Casimir inequalities for the spin-(½, 3/2, 3/2, ½) Heisenberg chain of linked tetrahedra

Each cell n ∈ ℤ has spins aₙ, bₙ, cₙ and dₙ of lengths ½, 3/2, 3/2 and ½ (ħ = 1), and

H = Σₙ [aₙ·bₙ + aₙ·cₙ + aₙ·dₙ + bₙ·cₙ + bₙ·dₙ + cₙ·dₙ − 2 dₙ·aₙ₊₁].

Bound the ground-state energy per cell, e, in exact rationals by adding angular momenta.

Bounds and percentage ranges are rounded outwards (lower ends down, upper ends up). The gap and percentages come from the printed bounds.

Averaged over n, let x = ⟨aₙ·bₙ + aₙ·cₙ + bₙ·dₙ + cₙ·dₙ⟩/4, y = ⟨aₙ·dₙ⟩, z = ⟨bₙ·cₙ⟩ and u = ⟨dₙ·aₙ₊₁⟩, so that e = 4x + y + z − 2u. A block here is two groups of spins, with one coupling inside each and one between them. The pairs in a group of total length A add up to [A(A + 1) − Σs(s + 1)]/2, and groups of lengths A ≥ B have a scalar product in [−B(A + 1), AB]. A block's lowest level, averaged over its images under the lattice's symmetries, is a linear inequality on the means, and a linear program combines these.

Single bonds give x ≥ −5/4, y ≥ −3/4, z ≥ −15/4 and u ≤ 1/4, so e ≥ −5 − 3/4 − 15/4 − 1/2 = −10.

Blocks of three spins:
- With a₁ + d₁ of length 0 or 1, 2 b₁·(a₁ + d₁) + 5 a₁·d₁ is at least 0 − 15/4 = −15/4 or −5 + 5/4 = −15/4, so 4x + 5y ≥ −15/4 (the last optimum had −35/4).
- (a₁ + b₁ + c₁)² ≥ 3/4 (spin ½ or more) puts its three pairs' sum at or above (3/4 − 3/4 − 2×15/4)/2, so 2x + z ≥ −15/4 (was −25/4).
- With b₁ + c₁ of length 0, 1, 2 or 3, 4 a₁·(b₁ + c₁) + b₁·c₁ is at least 0 − 15/4 = −15/4, −4 − 11/4 = −27/4, −6 − 3/4 = −27/4 or −8 + 9/4 = −23/4, so 8x + z ≥ −27/4 (was −55/4).
Then e = (1/5)(4x + 5y) + (4/5)(2x + z) + (1/5)(8x + z) − 2u ≥ −3/4 − 3 − 27/20 − 1/2 = −28/5 = −5.6. An optimal point is x = −1/2, y = −7/20, z = −11/4, u = 1/4.

Blocks of four spins:
- With b₁ + c₁ + d₁ of length ½, 3/2, 5/2 or 7/2, 3 a₁·(b₁ + c₁ + d₁) + b₁·c₁ + b₁·d₁ + c₁·d₁ is at least −9/4 − 15/4 = −6, −15/4 − 9/4 = −6, −21/4 + 1/4 = −5 or −27/4 + 15/4 = −3, so 8x + 3y + z ≥ −6 (was −39/5).
Then e = (1/3)(8x + 3y + z) + (2/3)(2x + z) − 2u ≥ −2 − 5/2 − 1/2 = −5. An optimal point is x = 0, y = −3/4, z = −15/4, u = 1/4. Such blocks of five or six gain nothing in x, y, z and u alone.

All two-group blocks of up to six among seven consecutive spins (ordered a₁, b₁, c₁, d₁, a₂, …), with 11 unknowns, stay at −5.

From above, take products of blocks in which two groups at full length are coupled to their least total spin. The projection theorem gives the moments, and a bond between blocks has their product. Periods of 1 and 2 cells were searched.
- Single spins, repeated every two cells: point a₁, c₁, b₂, d₂ up and b₁, d₁, a₂, c₂ down. Then x = (−4×3/4 + 4×3/4)/8 = 0, y = −1/4, z = −9/4 and u = 1/4, so e ≤ −3.
- Pairs, repeated every cell: couple a₁ with d₁ to a singlet, so that ⟨a₁·d₁⟩ = −3/4; couple b₁ with c₁ to a singlet, so that ⟨b₁·c₁⟩ = −15/4. Then x = 0, y = −3/4, z = −15/4 and u = 0, so e ≤ −9/2 = −4.5.
- Up to four spins: nothing lower was found.

Numerically, weighted clusters of 9 spins certify e ≥ −4.768 (0.3 s for the best cluster tried), and a matrix-product state of bond dimension 32 certifies e ≤ −4.740 (5 s). The gap between the rational bounds −5 and −9/2 is 0.500, about 11% of |e| ≈ 4.740. By the numerical bounds, the rational lower bound's own error is 46 to 52% of that gap.

The matrix-product state has x = −0.031, y = −0.550, z = −3.681 and u = 0.192 (uncertified). Its excess over −5 is the sum of each inequality's slack times its multiplier:

inequality | slack | multiplier | product
8x + 3y + z ≥ −6 | 0.421 | 1/3 | 0.140
2x + z ≥ −15/4 | 0.007 | 2/3 | 0.005
u ≤ 1/4 | 0.058 | 2 | 0.116

These products, from the rounded means, add up to 0.261.